Bounds from the relative motion of a pair: 15 bosons in a 2D trap at coupling 1

In the 2D continuum and in oscillator units, 15 bosons have H = Σ (pᵢ² + rᵢ²)/2 + Σ 1/rᵢⱼ, with 105 pairs. Bound the lowest energy E.

Final and intermediate bounds are rounded outwards (lower ones down, upper ones up), with their coefficients rounded in the safe direction. Gaps come from the printed bounds.

1. Hall and Post's identity. Σ pᵢ² = ((Σ pᵢ)² + Σ (pᵢ − pⱼ)²)/15, and the same holds for positions. So H is the centre of mass, at 1, plus 2/15 of a sum over pairs of h = −∇² + r²/4 + 15/(2r).

2. The pair. If φu > 0 and Q = r(h − ε)(φu)/φ ≥ 0, then h ≥ ε at that angular momentum, by Barta's inequality. The polynomial u is the series solution of Q = 0, cut off and rounded down.
ε = 4.8, φ = exp(−0.065r²): Q = −ru″ − (1 − 0.26r²)u′ + (7.5 − 4.54r + 0.2331r³)u.
Then u = 1 + 7.5r gives Q ≥ 51.7r − 32.1r² + 0.233r³ + 1.74r⁴ ≥ r(r − 2.436)²(8.7102 + 1.74r), term by term.
ε = 5.18, φ = exp(−0.17r²): Q = −ru″ − (1 − 0.68r²)u′ + (7.5 − 4.5r + 0.1344r³)u.
Then u = 1 + 7.5r + 12.9r² gives Q ≥ 0.15r + 68.1r² − 40.38r³ + 1.008r⁴ + 1.733r⁵ ≥ r²(r − 2.600)²(10.019 + 1.733r), term by term.
ε = 5.34, φ = exp(−0.215r²): Q = −ru″ − (1 − 0.86r²)u′ + (7.5 − 4.48r + 0.0651r³)u.
Then u = 1 + 7.5r + 12.9r² + 7.73r³ gives Q ≥ 0.17r + 0.03r² + 22.43r³ − 14.20r⁴ + 0.8397r⁵ + 0.5032r⁶ ≥ r³(r − 2.561)²(3.4170 + 0.5032r), term by term.
ε = 5.409, φ = exp(−0.245r²): Q = −ru″ − (1 − 0.98r²)u′ + (7.5 − 4.429r + 0.0099r³)u.
Then u = 1 + 7.5r + 12.95r² + 7.917r³ + 1.713r⁴ gives Q ≥ 0.021r + 0.0045r² + 0.00585r³ + 1.1333r⁴ − 0.74372r⁵ + 0.078378r⁶ + 0.016958r⁷ ≥ r⁴(r − 2.6)²(0.166 + 0.016958r), term by term.
The first polynomial gives E ≥ 1 + 14·4.8 = 68.2, and the last E ≥ 1 + 14·5.409 ≥ 76.72.

3. A tangent instead. 1/r is convex in r², so 1/r ≥ 3/(2d) − r²/(2d³) for any d > 0, which leaves a solvable oscillator. The sum of rᵢⱼ² is the particle number times the sum of squared distances from the centre of mass, so only the relative modes soften, to a frequency Ω. Here Ω² = 1 − 15/d³ and the constant is 157.5/d. Filling shells, the relative modes give at least 14Ω. At and near the optimized d:
d = 2.55: Ω = √(1 − 15/2.55³) ≥ 0.3088 and E ≥ 1 + 14·0.3088 + 157.5/2.55 ≥ 67.08
d = 3.2: Ω = √(1 − 15/3.2³) ≥ 0.7363 and E ≥ 1 + 14·0.7363 + 157.5/3.2 ≥ 60.52

4. A trial state. With all 15 in exp(−r²/2), the relative motion has the oscillator energy 14, half of it kinetic, and Σ⟨1/rᵢⱼ⟩ = 105·√(π/2) ≤ 131.60.

5. The upper bound. Stretching only the relative coordinates by t gives ⟨H⟩ ≤ 1 + 7/t² + 7t² + 131.6/t. At t = 2.14, E ≤ 96.09.

Result: 76.72 ≤ E ≤ 96.09. Relative to the trial energy's rise above the free level, 96.09 − 15 = 81.09, the gaps are 34.4% (first polynomial), 23.9% (last polynomial) and 35.8% (tangent). The pair's numerical solution, which guided each ε, would raise 76.72 to 76.84 (uncertified).

Second case. 15 bosons have H = Σ (pᵢ² + rᵢ²)/2 + Σ 2/rᵢⱼ, with 105 pairs.

1. Hall and Post's identity. Σ pᵢ² = ((Σ pᵢ)² + Σ (pᵢ − pⱼ)²)/15, and the same holds for positions. So H is the centre of mass, at 1, plus 2/15 of a sum over pairs of h = −∇² + r²/4 + 15/r.

2. The pair.
ε = 7.5, φ = exp(−0.075r²): Q = −ru″ − (1 − 0.3r²)u′ + (15 − 7.2r + 0.2275r³)u.
Then u = 1 + 15r gives Q ≥ 217.8r − 103.5r² + 0.2275r³ + 3.412r⁴ ≥ r(r − 3.16)²(21.79 + 3.412r), term by term.
ε = 7.7, φ = exp(−0.13r²): Q = −ru″ − (1 − 0.52r²)u′ + (15 − 7.18r + 0.1824r³)u.
Then u = 1 + 15r + 54.4r² gives Q ≥ 0.22r + 716.1r² − 333.9r³ + 2.736r⁴ + 9.922r⁵ ≥ r²(r − 3.259)²(67.407 + 9.922r), term by term.
ε = 7.97, φ = exp(−0.2r²): Q = −ru″ − (1 − 0.8r²)u′ + (15 − 7.17r + 0.09r³)u.
Then u = 1 + 15r + 54.4r² + 80.0r³ + 56.0r⁴ gives Q ≥ 0.23r + 0.45r² + 1.082r³ + 459.7r⁴ − 217.5r⁵ + 7.2r⁶ + 5.04r⁷ ≥ r⁴(r − 3.35)²(40.96 + 5.04r), term by term.
ε = 8.078, φ = exp(−0.24r²): Q = −ru″ − (1 − 0.96r²)u′ + (15 − 7.118r + 0.0196r³)u.
Then u = 1 + 15r + 54.4r² + 80.4r³ + 57.7r⁴ + 21.0r⁵ + 3.52r⁶ gives Q ≥ 0.282r + 0.03r² + 0.0484r³ + 0.0588r⁴ + 0.2056r⁵ + 5.697r⁶ − 3.650r⁷ + 0.4116r⁸ + 0.06899r⁹ ≥ r⁶(r − 2.66)²(0.7786 + 0.06899r), term by term.
The first polynomial gives E ≥ 1 + 14·7.5 = 106, and the last E ≥ 1 + 14·8.078 ≥ 114.09.

3. A tangent instead. Here Ω² = 1 − 30/d³ and the constant is 315/d. Filling shells, the relative modes give at least 14Ω. At and near the optimized d:
d = 3.15: Ω = √(1 − 30/3.15³) ≥ 0.2004 and E ≥ 1 + 14·0.2004 + 315/3.15 ≥ 103.80
d = 3.9: Ω = √(1 − 30/3.9³) ≥ 0.7030 and E ≥ 1 + 14·0.7030 + 315/3.9 ≥ 91.61

4. A trial state. As in the last case.

5. The upper bound. Stretching only the relative coordinates by t gives ⟨H⟩ ≤ 1 + 7/t² + 7t² + 263.2/t. At t = 2.68, E ≤ 150.47.

Result: 114.09 ≤ E ≤ 150.47. Relative to the trial energy's rise above the free level, 150.47 − 15 = 135.47, the gaps are 32.8% (first polynomial), 26.9% (last polynomial) and 34.5% (tangent). The pair's numerical solution would raise 114.09 to 114.41 (uncertified).

Third case. 15 bosons have H = Σ (pᵢ² + rᵢ²)/2 + Σ 3/rᵢⱼ, with 105 pairs.

1. Hall and Post's identity. Σ pᵢ² = ((Σ pᵢ)² + Σ (pᵢ − pⱼ)²)/15, and the same holds for positions. So H is the centre of mass, at 1, plus 2/15 of a sum over pairs of h = −∇² + r²/4 + 45/(2r).

2. The pair.
ε = 9.6, φ = exp(−0.05r²): Q = −ru″ − (1 − 0.2r²)u′ + (22.5 − 9.4r + 0.24r³)u.
Then u = 1 + 22r gives Q ≥ 0.5 + 485r − 203r² + 0.24r³ + 5.28r⁴ ≥ r(r − 3.57)²(37.93 + 5.28r), term by term.
ε = 9.9, φ = exp(−0.125r²): Q = −ru″ − (1 − 0.5r²)u′ + (22.5 − 9.4r + 0.1875r³)u.
Then u = 1 + 22r + 120r² + 270r³ gives Q ≥ 0.5 + 5.6r + 74.2r² + 5060r³ − 2130r⁴ + 22.5r⁵ + 50.6r⁶ ≥ r³(r − 3.61)²(387.8 + 50.6r), term by term.
ε = 10.05, φ = exp(−0.165r²): Q = −ru″ − (1 − 0.66r²)u′ + (22.5 − 9.39r + 0.1411r³)u.
Then u = 1 + 22r + 120r² + 270r³ + 310r⁴ gives Q ≥ 0.5 + 5.61r + 77.9r² + 146r³ + 4970r⁴ − 2080r⁵ + 38.0r⁶ + 43.7r⁷ ≥ r⁴(r − 3.704)²(361.72 + 43.7r), term by term.
ε = 10.27, φ = exp(−0.215r²): Q = −ru″ − (1 − 0.86r²)u′ + (22.5 − 9.41r + 0.0651r³)u.
Then u = 1 + 22.5r + 124r² + 288r³ + 345r⁴ + 231r⁵ + 87.3r⁶ gives Q ≥ 0.84r + 5.625r² + 6.505r³ + 21.92r⁴ + 3.122r⁵ + 802.5r⁶ − 348.6r⁷ + 15.03r⁸ + 5.683r⁹ ≥ r⁶(r − 3.73)²(57.42 + 5.683r), term by term.
The first polynomial gives E ≥ 1 + 14·9.6 = 135.4, and the last E ≥ 1 + 14·10.27 = 144.78.

3. A tangent instead. Here Ω² = 1 − 45/d³ and the constant is 472.5/d. Filling shells, the relative modes give at least 14Ω. At and near the optimized d:
d = 3.59: Ω = √(1 − 45/3.59³) ≥ 0.1655 and E ≥ 1 + 14·0.1655 + 472.5/3.59 ≥ 134.93
d = 4.5: Ω = √(1 − 45/4.5³) ≥ 0.7114 and E ≥ 1 + 14·0.7114 + 472.5/4.5 ≥ 115.95

4. A trial state. As in the last case.

5. The upper bound. Stretching only the relative coordinates by t gives ⟨H⟩ ≤ 1 + 7/t² + 7t² + 394.8/t. At t = 3.06, E ≤ 196.32.

Result: 144.78 ≤ E ≤ 196.32. Relative to the trial energy's rise above the free level, 196.32 − 15 = 181.32, the gaps are 33.6% (first polynomial), 28.4% (last polynomial) and 33.9% (tangent). The pair's numerical solution would raise 144.78 to 145.90 (uncertified).